Order of two Bloch levels at Γ in a body-centred cubic lattice with space group Ia3̄d

A particle in the infinite continuum has H = −∇² + V, with

V = −3 C₁ − 2 C₂
C₁ = sin 3x sin 2y cos z − cos 3x sin y sin 2z + cyclic
C₂ = cos 4x + cos 4y + cos 4z

Lengths are in units of a/2π and energies of (2πħ/a)²/2m, for a cube of side a. Reciprocal vectors G = (h, j, l) have integer entries with h + j + l even, and |G|² = h² + j² + l².

At Bloch vector k = (0, 0, 0), sector A is even under (x, y, z) → (x + π, −y, z), and odd under (−y + 3π/2, −x + π/2, z + π/2) and (x, y + π, −z). Sector B is odd under (z + π/2, y + π/2, x + π/2) and (z, x + π, −y). Bound their lowest levels, E_A and E_B, and Δ = E_B − E_A. “+ cyclic” adds the two images, under x → y → z → x, of all the terms before it in its sum.

Bounds are rounded outwards (lower ones down, upper ones up), and each term in a sum's upper bound is rounded up. Percentages, and bounds on Δ for this V, come from the printed numbers.

Term by term V ≥ −(3×6 + 2×3) = −24, and subdividing the cell proves V ≥ v = −8.26.

Sector A has symmetrized waves of kinetic energy 2, 4, 6, …, of which 14 are needed.

function | kinetic energy t | mean square
f₁ = cos x sin y | 2 | 1/4
f₂ = sin 2x cos y cos z + sin x sin 2y sin z | 6 | 1/4
f₃ = cos 2x sin 2z − cos 2y sin 2z | 8 | 1/2
f₄ = cos 3x sin y − cos x sin 3y | 10 | 1/2
f₅ = cos 2x cos 2y sin 2z | 12 | 1/8
f₆ = sin 3x sin 2y sin z − sin 2x cos 3y cos z | 14 | 1/4
f₇ = sin 2x cos y cos 3z − sin x sin 2y sin 3z | 14 | 1/4
f₈ = sin 4x cos y cos z − sin x sin 4y sin z | 18 | 1/4
f₉ = cos x sin y cos 4z | 18 | 1/8
f₁₀ = cos 4x sin 2z + cos 4y sin 2z | 20 | 1/2
f₁₁ = sin 3x sin 2y sin 3z + sin 2x cos 3y cos 3z | 22 | 1/4
f₁₂ = cos 4x cos 2y sin 2z − cos 2x cos 4y sin 2z | 24 | 1/4
f₁₃ = cos 5x sin y + cos x sin 5y | 26 | 1/2
f₁₄ = sin 4x cos 3y cos z + sin 3x sin 4y sin z | 26 | 1/4

C₁f₁ = (1/4) f₂ − (1/4) f₃ + (1/2) f₅ + (1/4) f₆ − (1/4) f₇ + (1/4) f₈ − (1/4) f₁₀ + (1/4) f₁₁ + (1/4) f₁₂ − (1/4) f₁₄
C₂f₁ = (1/2) f₄ + f₉ + (1/2) f₁₃
Vf₁ = −0.75 f₂ + 0.75 f₃ − f₄ − 1.5 f₅ − 0.75 f₆ + 0.75 f₇ − 0.75 f₈ − 2 f₉ + 0.75 f₁₀ − 0.75 f₁₁ − 0.75 f₁₂ − f₁₃ + 0.75 f₁₄

So f₁ has energy θ = 2, and squared couplings (after normalization) w₂ = 0.75² = 0.5625, w₃ = 0.75²×2 = 1.125, w₄ = 1²×2 = 2, w₅ = 1.5²/2 = 1.125, w₆ = 0.75² = 0.5625, w₇ = 0.75² = 0.5625, w₈ = 0.75² = 0.5625, w₉ = 2²/2 = 2, w₁₀ = 0.75²×2 = 1.125, w₁₁ = 0.75² = 0.5625, w₁₂ = 0.75² = 0.5625, w₁₃ = 1²×2 = 2 and w₁₄ = 0.75² = 0.5625. Orthogonal to f₁, H ≥ t + v ≥ 4 − 8.26 = −4.26. By the Schur complement, any E below −4.26 with Σ w/(t + v − E) ≤ θ − E is a lower bound. At E = −4.27 the sum is 0.5625/2.01 + 1.125/4.01 + 2/6.01 + 1.125/8.01 + 1.125/10.01 + 2.5625/14.01 + 1.125/16.01 + 0.5625/18.01 + 0.5625/20.01 + 2.5625/22.01 ≤ 0.280 + 0.281 + 0.333 + 0.141 + 0.113 + 0.183 + 0.071 + 0.032 + 0.029 + 0.117 = 1.580, and θ − E = 6.27, so E_A ≥ −4.27. Temple's inequality gives nothing from f₁, since −4.26, the bound on the sector's second level, doesn't exceed θ. V averages 0 in f₄, so f₁ + u f₄ has energy (2 − 4 u + 20 u²)/(1 + 2 u²), and u = 0.12 gives E_A ≤ 1.76.

Sector B starts at t = 2, 10, 12, …, of which eight are needed.

function | t | mean square
g₁ = sin(x + y) + sin(x − y) + cyclic | 2 | 3
g₂ = sin 3x cos y − cos 3x sin z + cyclic | 10 | 3/2
g₃ = sin 2x sin 2y sin 2z | 12 | 1/8
g₄ = cos 3x cos 2y sin z + sin 3x cos y cos 2z + cyclic | 14 | 3/4
g₅ = cos 4x sin y cos z + cyclic | 18 | 3/8
g₆ = sin(3x + 3y) + sin(3x − 3y) + cyclic | 18 | 3
g₇ = sin 5x cos y + cos 5x sin z + cyclic | 26 | 3/2
g₈ = cos 4x sin 3y cos z − cos 4x sin y cos 3z + cyclic | 26 | 3/4

C₁g₁ = (1/2) g₂ + 3 g₃ + g₄ − g₅ − (1/2) g₆ − (1/2) g₈
C₂g₁ = −g₂ + 2 g₅ + g₇
Vg₁ = 0.5 g₂ − 9 g₃ − 3 g₄ − g₅ + 1.5 g₆ − 2 g₇ + 1.5 g₈

Here θ = 2, and w₂ = 0.5²/2 = 0.125, w₃ = 9²/24 = 3.375, w₄ = 3²/4 = 2.25, w₅ = 1²/8 = 0.125, w₆ = 1.5² = 2.25, w₇ = 2²/2 = 2 and w₈ = 1.5²/4 = 0.5625. E must stay below 10 − 8.26 = 1.74. At E = 0.17 the sum is 0.125/1.57 + 3.375/3.57 + 2.25/5.57 + 2.375/9.57 + 2.5625/17.57 ≤ 0.080 + 0.946 + 0.404 + 0.249 + 0.146 = 1.825, and θ − E = 1.83, so E_B ≥ 0.17. Temple fails, as 1.74 ≤ θ. V averages 3 in g₃, so g₁ + u g₃ has energy (2 − 0.75 u + 0.625 u²)/(1 + (1/24) u²), and u = 0.68 gives E_B ≤ 1.75.

So far −1.59 ≤ Δ ≤ 6.02, which leaves the order open. Now let P project on a sector's n functions of least kinetic energy, listed above or not. Ritz's upper bound ignores the rest. Schur's lower bound keeps the couplings to them, but lowers V to −8.26 among them. Aronszajn's lowers W = V + 8.26 ≥ 0 to WP(PWP)⁻¹PW, and also bounds the second level, which Temple's inequality needs.

sector | n | Ritz (upper) | Schur | Aronszajn | Temple | (upper − best lower)/splitting | time
A | 1 | 2.00 | −4.27 | −4.27 | no bound | 1558% | 5 ms
A | 3 | 1.87 | −1.10 | −0.76 | no bound | 653% | 4 ms
A | 9 | 1.29 | 0.69 | 0.74 | −2.20 | 137% | 5 ms
A | 20 | 0.948 | 0.920 | 0.921 | 0.639 | 6.7% | 6 ms
A | 44 | 0.9297 | 0.9253 | 0.9255 | 0.8578 | 1.0% | 11 ms
A | 99 | 0.926051 | 0.926022 | 0.926023 | 0.925185 | 0.0070% | 26 ms
A | 218 | 0.92602557 | 0.92602543 | 0.92602542 | 0.92601863 | 3.5×10⁻⁵% | 0.1 s
B | 1 | 2.00 | 0.17 | 0.42 | no bound | 393% | 5 ms
B | 3 | 1.75 | 0.86 | 0.95 | 0.20 | 199% | 4 ms
B | 8 | 1.341 | 1.324 | 1.325 | 1.270 | 4.0% | 4 ms
B | 19 | 1.3299 | 1.3283 | 1.3283 | 1.3181 | 0.40% | 6 ms
B | 42 | 1.3285695 | 1.3285637 | 1.3285637 | 1.3284873 | 0.0014% | 8 ms

Hence 0.40253813 ≤ Δ ≤ 0.40254407, and A is lower. Among all the levels at this k (uncertified), E_B is band 13.

First-order perturbation theory gives Δ = 0, missing the splitting. Second order gives 2 − 0.5625/4 − 1.125/6 − 2/8 − 1.125/10 − 1.125/12 − 2.5625/16 − 1.125/18 − 0.5625/20 − 0.5625/22 − 2.5625/24 ≈ 0.833 for A, which is provably too low, by about 23% of |Δ|. For B it gives 2 − 0.125/8 − 3.375/10 − 2.25/12 − 2.375/16 − 2.5625/24 ≈ 1.204, which is provably too low, by about 31% of |Δ|.

With λV in place of V, the two unrounded second-order sums predict Δ ≈ 0.3717 λ².

λ | predicted | certified Δ
−1 | 0.372 | [0.260, 0.261]
0.25 | 0.0232 | [0.0239, 0.0240]
0.5 | 0.0929 | [0.0977, 0.0978]
1 | 0.372 | [0.402, 0.403]
2 | 1.49 | [1.60, 1.61]
4 | 5.95 | [4.33, 4.35]